Density-matrix conditions for a nine-site piece of the triangular lattice in the Hubbard model

The sites, with one orbital each, lie on a triangular grid:

   1   2   3
 4   5       6
   7   8   9

The 13 nearest-neighbour bonds are 1–2–3, 4–5, 7–8–9, 1–4, 1–5, 2–5, 3–6, 4–7, 5–7, 5–8 and 6–9. The Hamiltonian is H = −t Σ hᵢⱼ + U Σ nᵢ↑nᵢ↓, where hᵢⱼ = Σσ (c†ᵢσ cⱼσ + h.c.) hops along a bond. Here t = 1 and U = 8, so energies are in units of t.

We bound E₀, the lowest energy of this finite lattice model with 10 electrons and any spin, by minimizing ⟨H⟩ under conditions that every two-electron density matrix obeys. The dual solutions are verified in interval arithmetic.

Bounds are rounded outwards (lower ones down, upper ones up). Gaps, gains and their percentages come from the printed numbers.

The one-electron levels are −3.295, −1.580, −1.414, −0.091, 0, 1.259, 1.414, 1.555 and 2.153, so 10 free electrons close a shell below a gap of 1.259. The best determinant found, with Sᶻ = 1, gives E₀ ≤ 3.623 and a Lanczos vector of spin 0 over 15,876 determinants gives E₀ ≤ 2.571, a correlation energy of 1.052.

Averaged over spin rotations and the symmetry (1↔7, 2↔8, 3↔9), the one- and two-electron density matrices have 918 distinct entries, which fix ⟨H⟩ and are tied by ⟨Σnᵢ⟩ = 10 and ⟨c†c(Σnᵢ − 10)⟩ = 0. Condition D asks for ⟨A†A⟩ ≥ 0 for every combination A of products cc, which gives blocks of 45 singlet and 36 triplet pairs. Alone, it lets all 45 electron pairs take the ground state of two electrons with the one-body terms divided by 9. That energy is at least −0.6107 for a singlet and −0.5417 for a triplet, so E₀ ≥ 45×(−0.6107) = −27.4815. This puts 8.67 electrons in one orbital.

Q does the same for c†c†, and G for c†c less a constant, with 81 charge and 81 spin operators. T1 and T2 ask for ⟨A†A + AA†⟩ ≥ 0 with A made of ccc or of c†cc, in which three-electron terms cancel. Here their terms lie on at most two sites or on one of the 20 connected triples. Symmetry splits the blocks further.

conditions | largest block | seconds | E₀ ≥ | gap/correlation energy
DQ | 27 | 0.6 | −1.068 | 346%
DG | 45 | 1.2 | 0.028 | 242%
DQG | 45 | 1.6 | 1.217 | 129%
DQG + T1 | 59 | 1.8 | 1.637 | 89%
DQG + T2 terms within a bond | 48 | 1.6 | 1.402 | 111%
DQG + T2 terms on any two sites | 123 | 2.8 | 1.715 | 81%
DQG + T1 + T2 | 183 | 6.4 | 1.989 | 55%

The optima found violate the missing conditions by these lowest eigenvalues, for A with a unit vector of coefficients over distinct products of spin orbitals.

optimum | Q (singlet, triplet) | G (charge, spin) | T1 (spin ½, 3/2) | T2 (spin ½, 3/2)
D | −3.6, −3.6 | −6.9, −35 | −3.6, −3.2 | −25, −26
DQ | imposed | −0.68, −0.73 | −0.16, −0.097 | −0.70, −0.70
DG | −0.14, −0.074 | imposed | −0.11, −0.037 | −0.17, −0.092
DQG | imposed | imposed | −0.10, −0.018 | −0.11, −0.066
DQG + T1 | imposed | imposed | imposed | −0.048, −0.057

A most violated T2 operator at the DQG optimum has 0.4%, 77.2% and 22.4% of its weight on one, two and three sites. Of the 0.772 that T1 and T2 gain together, T1 alone brings 54% and T2 within bonds 24%. Taking one block out of DQG lowers its unrounded bound by 1.066 for Q's singlets, 0.337 for G's spin block, 0.184 for D's singlets, 0.098 for G's charge block and 0.044 for Q's triplets, and by under 0.001 for D's triplets. Some of the uncertified optimal moments compare with the symmetry-averaged trial state's as follows.

moment | DQ | DQG | all five | trial state
⟨n₁⟩ | 1.117 | 1.111 | 1.127 | 1.162
⟨n₂⟩ | 1.108 | 1.116 | 1.122 | 1.122
⟨n₃⟩ | 1.118 | 1.109 | 1.089 | 1.055
⟨n₄⟩ | 1.128 | 1.113 | 1.129 | 1.154
⟨n₅⟩ | 1.074 | 1.113 | 1.121 | 1.134
⟨n₁↑n₁↓⟩ | 0.127 | 0.127 | 0.149 | 0.183
⟨n₂↑n₂↓⟩ | 0.120 | 0.138 | 0.155 | 0.155
⟨n₃↑n₃↓⟩ | 0.127 | 0.128 | 0.120 | 0.088
⟨n₄↑n₄↓⟩ | 0.138 | 0.129 | 0.151 | 0.176
⟨n₅↑n₅↓⟩ | 0.099 | 0.141 | 0.162 | 0.196
⟨h₁₂⟩ | 0.577 | 0.596 | 0.561 | 0.404
⟨h₁₄⟩ | 0.865 | 0.667 | 0.623 | 0.610
⟨h₁₅⟩ | 0.597 | 0.476 | 0.505 | 0.588
⟨h₂₃⟩ | 0.954 | 0.782 | 0.794 | 0.737
⟨h₂₅⟩ | 0.786 | 0.594 | 0.625 | 0.672
⟨S₁·S₂⟩ | −0.182 | −0.139 | −0.098 | 0.049
⟨S₁·S₄⟩ | −0.497 | −0.208 | −0.183 | −0.174
⟨S₁·S₅⟩ | −0.221 | −0.061 | −0.079 | −0.106
⟨S₂·S₃⟩ | −0.650 | −0.316 | −0.322 | −0.356
natural occupation 4 | 1.763 | 1.462 | 1.488 | 1.436
natural occupation 5 | 1.759 | 1.431 | 1.445 | 1.434
natural occupation 6 | 0.365 | 0.687 | 0.649 | 0.584
natural occupation 7 | 0.237 | 0.463 | 0.492 | 0.545

As U varies, the first three rungs give these lower bounds.

U | best determinant | trial spin | E₀ ≤ | DQ | DG | DQG | last gap/correlation energy
−4 | −24.994 | 0 | −26.335 | −117.309 | −26.974 | −26.789 | 34%
1 | −9.933 | 0 | −10.054 | −10.433 | −10.126 | −10.099 | 37%
2 | −7.116 | 0 | −7.600 | −8.649 | −7.896 | −7.782 | 38%
4 | −2.078 | 0 | −3.450 | −5.784 | −4.493 | −4.094 | 47%
8 | 3.623 | 0 | 2.571 | −1.068 | 0.028 | 1.217 | 129%
16 | 12.278 | 0 | 11.779 | 7.411 | 6.294 | 9.953 | 366%